Moment hierarchy for the spin-1/2 Heisenberg model on a 2/5-depleted body-centred cubic lattice, J = (1, 1)

Spins 1/2 sit on an infinite body-centred cubic lattice with 2/5 of its sites removed. Its 3D cell has three sites (A, B1, B2), and B1(1,0,0) is B1 shifted by (1,0,0) cells. Each cell's seven bonds form two symmetry classes:
class 1, J₁ = 1: A–B1, A–B1(1,0,0), A–B1(0,−1,0), A–B2, A–B2(1,0,0), A–B2(1,1,0) (making sheets)
class 2, J₂ = 1: B1–B2(0,0,−1) (making dimers)
H = Σ J Sᵢ·Sⱼ counts each bond once, with ħ = 1. Bound the ground-state energy per site, e.

Bounds and proved ranges are rounded outwards (lower ends down, upper ends up), and a tiny safety margin can shift even round values. Gaps and percentages come from the printed numbers.

Let c₁, c₂ be the means of ⟨S·S⟩ over each class. Then e = 2c₁ + (1/3)c₂. Squares give a first bound. Their four-spin terms cancel by S×S = iS, and an unbonded pair is given its extreme S·S.
Let S be A's spin, and L₁ the sum over B1, B1(1,0,0), B1(0,−1,0), B2, B2(1,0,0), B2(1,1,0). For U = −4S − 0.5 L₁ + iS×L₁ and V = 2 + S·L₁,
  0 ≤ U†·U + V² = 16 + 14S·L₁ + L₁².
On average S·L₁ = 6c₁ and L₁² ≤ 12, so 84c₁ ≥ −28.
Let S be B1's spin, and L₁ the sum over A, A(−1,0,0), A(0,1,0) and L₂ the spin of B2(0,0,−1). For U = −2.3 S − 0.3 L₁ − 0.5 L₂ + iS×(0.7 L₁ + L₂) and V = 1.2 + S·(0.7 L₁ + L₂),
  0 ≤ U†·U + V² = 5.4075 + 5.37 S·L₁ + 7.3 S·L₂ + 0.4575 L₁² + 1.35 L₁·L₂ + L₂².
On average S·L₁ = 3c₁, S·L₂ = c₂, L₁² ≤ 3.75, L₁·L₂ ≤ 0.75 and L₂² = 0.75, so 16.11 c₁ + 7.3 c₂ ≥ −8.885625.
Multiplying by 0.01505 and 0.04566 and adding gives e ≥ −0.82712 + R, with the remainder R = 0.00022 c₁ + 0.00002 c₂ (rounded away from zero). Since c₁ ≥ −3/4 and c₂ ≥ −3/4, R ≥ −0.00018. So e ≥ −0.8273.

Any state bounds e from above. These repeat a unit along the given cell vectors, perhaps with commuting or disjoint gates on top, so that interval arithmetic can evaluate them on the infinite lattice.
optimized unit | repeated by | e ≤
six unentangled spins | (1,0,0) (0,1,2) (0,1,0) | −0.5833
six spins with 14 commuting gates exp(−iθSᶻSᶻ), one a bond, in local axes | (1,0,0) (0,1,2) (0,1,0) | −0.7164
one 16-site and one 8-site cluster | (2,2,0) (1,1,2) (1,−1,0) | −0.6698
two 12-site clusters joined by four 4-site, two 3-site and one 2-site gate | (2,2,0) (1,−1,0) (0,1,2) | −0.7143

The matrix ⟨P†Q⟩ over any list of operators is positive semidefinite in every state. A ground state averaged over symmetries keeps its energy, so entries can be equated under translations and 12 point operations, and many vanish or coincide by spin symmetries and time reversal. Optimizing over the remaining entries, or moments, is a semidefinite program, whose dual certificate is verified in interval arithmetic. Lists are centred on A and B1, with 1 included, and reach is the sum of an operator's sites' distances from the centre, in bonds. For example, with A, B1, B2 as sites 0 to 2, the matrix's real part, summed over components, includes
P \ Q | S₀ | S₁ | S₂ | iS₀×S₁ | iS₀×S₂
S₀ | 3/4 | c₁ | c₁ | −c₁ | −c₁
S₁ | c₁ | 3/4 | ⟨S₁·S₂⟩ | c₁ | 0
S₂ | c₁ | ⟨S₁·S₂⟩ | 3/4 | 0 | c₁
iS₀×S₁ | −c₁ | c₁ | 0 | 3/8 − (1/2)c₁ | (1/2)⟨S₁·S₂⟩
iS₀×S₂ | −c₁ | 0 | c₁ | (1/2)⟨S₁·S₂⟩ | 3/8 − (1/2)c₁

rung | operators added (how many at each centre) | moments | e ≥ | relative gap to −0.7164 | uncertified c₁, c₂ | seconds
1 | Sᵢ to reach 1 (7+5) | 7 | −1.7501 | 144% | −0.75, −0.75 | <0.1
2 | Sᵢ to reach 3 (49+47) | 68 | −1.7501 | 144% | −0.75, −0.75 | <0.1
3 | Sᵢ·Sⱼ on bonds to reach 3 (24+22) | 104 | −1.1384 | 59% | −0.48, −0.55 | <0.1
4 | Sᵢ×Sⱼ on bonds to reach 5 (66+70) | 387 | −0.7798 | 8.8% | −0.33, −0.39 | 0.3
5 | rank-2 SᵢSⱼ on bonds to reach 3 (24+22) | 387 | −0.7798 | 8.8% | −0.33, −0.39 | 0.4
6 | products of spins two steps apart to reach 2 (81+63) | 919 | −0.7608 | 6.2% | −0.31, −0.41 | 1
7 | three-spin products to reach 3 (132+96) | 1236 | −0.7567 | 5.6% | −0.31, −0.40 | 3
8 | Sᵢ to reach 5 (173+172); Sᵢ·Sⱼ on bonds to reach 7 (168+148); Sᵢ×Sⱼ on bonds to reach 7 (168+148); rank-2 SᵢSⱼ on bonds to reach 7 (168+148); three-spin products to reach 4 (156+108) | 4495 | −0.7510 | 4.8% | −0.31, −0.39 | 70
Rank 2 is the symmetric traceless part of the tensor product, and pairs two steps apart get all three products. Three-spin products live on connected triples, as Sᵢ(Sⱼ·Sₖ) and Sᵢ·(Sⱼ×Sₖ). The levels of a two-arm star require c₁ + c₂ ≥ −1, but rungs 1, 2 and 3 have −1.50, −1.50 and −1.03. Rung 4 has −0.72.

Starting from rung 7's −0.7567, each group of operators is either dropped or extended by one shell, and the extensions' gains were used to choose rung 8:
operators | e ≥ if dropped | next reach (how many) | moments | e ≥ if extended
Sᵢ | −0.7679 | 4 (99+96) | 1799 | −0.7545
Sᵢ·Sⱼ on bonds | −0.7567 | 5 (66+70) | 1487 | −0.7567
Sᵢ×Sⱼ on bonds | −0.7705 | 7 (168+148) | 2138 | −0.7529
rank-2 SᵢSⱼ on bonds | −0.7567 | 5 (66+70) | 1487 | −0.7567
products of spins two steps apart | −0.7596 | not run | – | –
three-spin products | −0.7608 | 4 (156+108) | 1483 | −0.7565
Dropping Sᵢ×Sⱼ on bonds costs most, 0.0138 or 34% of that rung's gap. Of the extensions that were run, that of Sᵢ×Sⱼ on bonds gains most, 0.0038 or 9.4% of that rung's gap. Adding Sᵢ·Sⱼ on bonds gained 0.6117 at first, but none of that is lost by dropping them now.

Rung 8 raises the −0.8273 worked out above to −0.7510, with a separate certificate that isn't printed. So −0.7510 ≤ e ≤ −0.7164, which is 0.1331 to 0.1677 below the unentangled state's −0.5833. Quantum Monte Carlo on 1152 sites at temperature 1/40 gives an uncertified −0.7328 ± 0.0001, 53% of the way from the lower bound to the upper. Minimizing and maximizing a mean under rung 7 and e ≤ −0.7164 bounds it too.
symmetry-averaged mean | rung 8, uncertified | best trial state | proved range
c₁ | −0.311 | −0.300 | −0.324 to −0.267
c₂ | −0.387 | −0.350 | −0.544 to −0.208
S·S on A–A(1,0,0) (2 steps) | 0.200 | not run | 0.098 to 0.247
S·S on A–B1(0,0,1) (2 steps) | 0.199 | not run | 0.081 to 0.244
S·S on A–A(0,0,1) (3 steps) | −0.178 | not run | −0.310 to 0.039
S·S on A–B2(0,1,0) (3 steps) | −0.193 | not run | −0.297 to −0.042
S·S on A–B1(0,−1,−1) (4 steps) | 0.184 | not run | not run

At other values of J₂, rung 7 and a state with commuting gates, its repeating unit and angles chosen afresh for each row, give these bounds, beside the rung's uncertified means:
J₂ | e ≥ | e ≤ | relative gap | c₁ | c₂ | S·S on A–A(1,0,0)
0.25 | −0.6693 | −0.6418 | 4.3% | −0.32 | −0.29 | 0.20
0.5 | −0.6955 | −0.6637 | 4.8% | −0.32 | −0.33 | 0.20
0.75 | −0.7247 | −0.6886 | 5.2% | −0.32 | −0.37 | 0.20
1.25 | −0.7912 | −0.7470 | 5.9% | −0.31 | −0.43 | 0.21
1.5 | −0.8277 | −0.7802 | 6.1% | −0.30 | −0.45 | 0.21
2 | −0.9057 | −0.8538 | 6.1% | −0.29 | −0.49 | 0.21